A moment hierarchy for Mn₂₄ as a hexagonal gyrobicupola

Sites 1…12 are Mn⁴⁺ (s = 3/2); sites 13…24 are Mn³⁺ (s = 2). H = Σ J Sᵢ·Sⱼ over 48 bonds (model values, cm⁻¹):
J = 30 on 1–13, 1–24, 2–13, 2–19, 3–14, 3–19, 4–14, 4–20, 5–15, 5–20, 6–15, 6–21, 7–16, 7–21, 8–16, 8–22, 9–17, 9–22, 10–17, 10–23, 11–18, 11–23, 12–18, 12–24
J = 20 on 1–2, 1–12, 2–3, 3–4, 4–5, 5–6, 6–7, 7–8, 8–9, 9–10, 10–11, 11–12
J = 4 on 13–14, 13–18, 14–15, 15–16, 16–17, 17–18, 19–20, 19–24, 20–21, 21–22, 22–23, 23–24
It has 4.1×10¹⁵ states and 24 site symmetries. Enclose its ground-state energy E₀.

Bounds are rounded outwards (lower ones down, upper ones up). Gaps and percentages come from the printed bounds.

Luttinger–Tisza. As a matrix, J + diag(μ) ⪰ 0 for μ = 53.7 on {1…12} and 41.6 on {13…24}. Then H + ½Σ μSᵢ² is a sum of squares, and E₀ ≥ −½Σ μ s(s+1) = −½(12×53.7×3.75 + 12×41.6×6) ≥ −2705.9. With s² instead, unentangled states have ⟨H⟩ ≥ −1723.4.

Or split H into solvable pieces and their symmetry images, and add up the minima. S(A) sums the spins on the sites A:
  2 S₁₃·S(1,2,14,18) ≥ −2×2×(7 + 1) = −32 [12 images]
  8 S₁·S(13,24) ≥ −8×(3/2)×(4 + 1) = −60 [12 images]
  10 S(1,2,13)² ≥ 0 [12 images]
Pairs in several pieces get their full J: 20 + 8 + 2 = 30 on 1–13; 2×2 = 4 on 13–14 (and pairs equivalent by symmetry). Subtract the squares' s(s+1) terms, 120×6 + 240×3.75 = 1620. So E₀ ≥ −12×32 − 12×60 − 1620 = −2724. Luttinger–Tisza's optimum would make 2 S₁₃·S(1,2,14,18) ≈ −37.4, below its minimum.

Matrix-product states of spin 0 keeping 10, 30, 100 and 300 multiplets (57 s) certify E₀ ≤ −2173.7, −2195.7, −2202.7 and −2203.6. From below, minimize ⟨H⟩ over moments that obey ⟨O†O⟩ ≥ 0 for O in a growing span of operators, and two commutator conditions that any ground state meets. Quadratics are Sᵢ·Sⱼ, Sᵢ×Sⱼ and the symmetric traceless tensors SᵢᵃSⱼᵇ (also with i = j). Gaps are relative to the best trial energy, −2203.6:
  the identity and the 24 spins, which is Luttinger–Tisza with the best μ (18 moments, <0.1 s): E₀ ≥ −2703.0, gap 23%
  + quadratics on the 48 bonds (244 moments, 0.2 s): E₀ ≥ −2295.0, gap 4.1%
  + quadratics on 132 pairs within distance 2 (1015 moments, 3 s): E₀ ≥ −2269.2, gap 3.0%
  + quadratics on all 276 pairs (1725 moments, 20 s): E₀ ≥ −2262.1, gap 2.7%
  + ⟨[H, Sᵢ·Sⱼ×Sₖ]⟩ = 0 (1725 moments, 17 s): E₀ ≥ −2260.6, gap 2.6%
  + ⟨[O†, [H, O]]⟩ ≥ 0 (1725 moments, 54 s): E₀ ≥ −2252.2, gap 2.2%
So −93.85 ≤ E₀/24 ≤ −91.81. Entanglement gains at least −1723.4 + 2203.6 = 480.2 cm⁻¹, and the enclosure's width, 48.6, is 10% of that.

The quadratics gain 440.9 in reaching −2262.1. That bound falls to −2304.5 (10% of the gain lost) without Sᵢ·Sⱼ, falls to −2567.2 (69% of the gain lost) without Sᵢ×Sⱼ and falls to −2263.1 (under 1% of the gain lost) without the tensors.

Uncertified mean ⟨Sᵢ·Sⱼ⟩ in the last relaxation (trial state in brackets), for 150 of the 276 pairs:
  distance 1: 0.65 (0.81) on 12 pairs like 1–2, −3.20 (−3.21) on 24 pairs like 1–13, −2.20 (−1.76) on 12 pairs like 13–14
  distance 2: −0.92 (−0.74) on 12 pairs like 1–3, 1.74 (1.57) on 24 pairs like 1–14, 0.47 (0.19) on 24 pairs like 1–18, −0.49 (−0.98) on 12 pairs like 13–15
  distance 3: −0.99 (−1.02) on 12 pairs like 1–4
  distance 4: −0.16 (−0.39) on 12 pairs like 1–5
  distance 5: 0.60 (0.81) on 6 pairs like 1–7
The pieces' gap of 24% arises as the trial state's unrounded correlations give 2 S₁₃·S(1,2,14,18) ≈ −20 against −32, 8 S₁·S(13,24) ≈ −51.4 against −60 and 10 S(1,2,13)² ≈ 23 against 0.

With ⟨H⟩ at most the trial energy, quadratics and commutators certify that in any ground state ⟨Sᵢ·Sⱼ⟩, averaged over the 12 pairs like 1–2, is in [−0.22, 1.22], which leaves its sign open. Likewise S(S+1) ≤ 33.9, so the total spin is at most 5.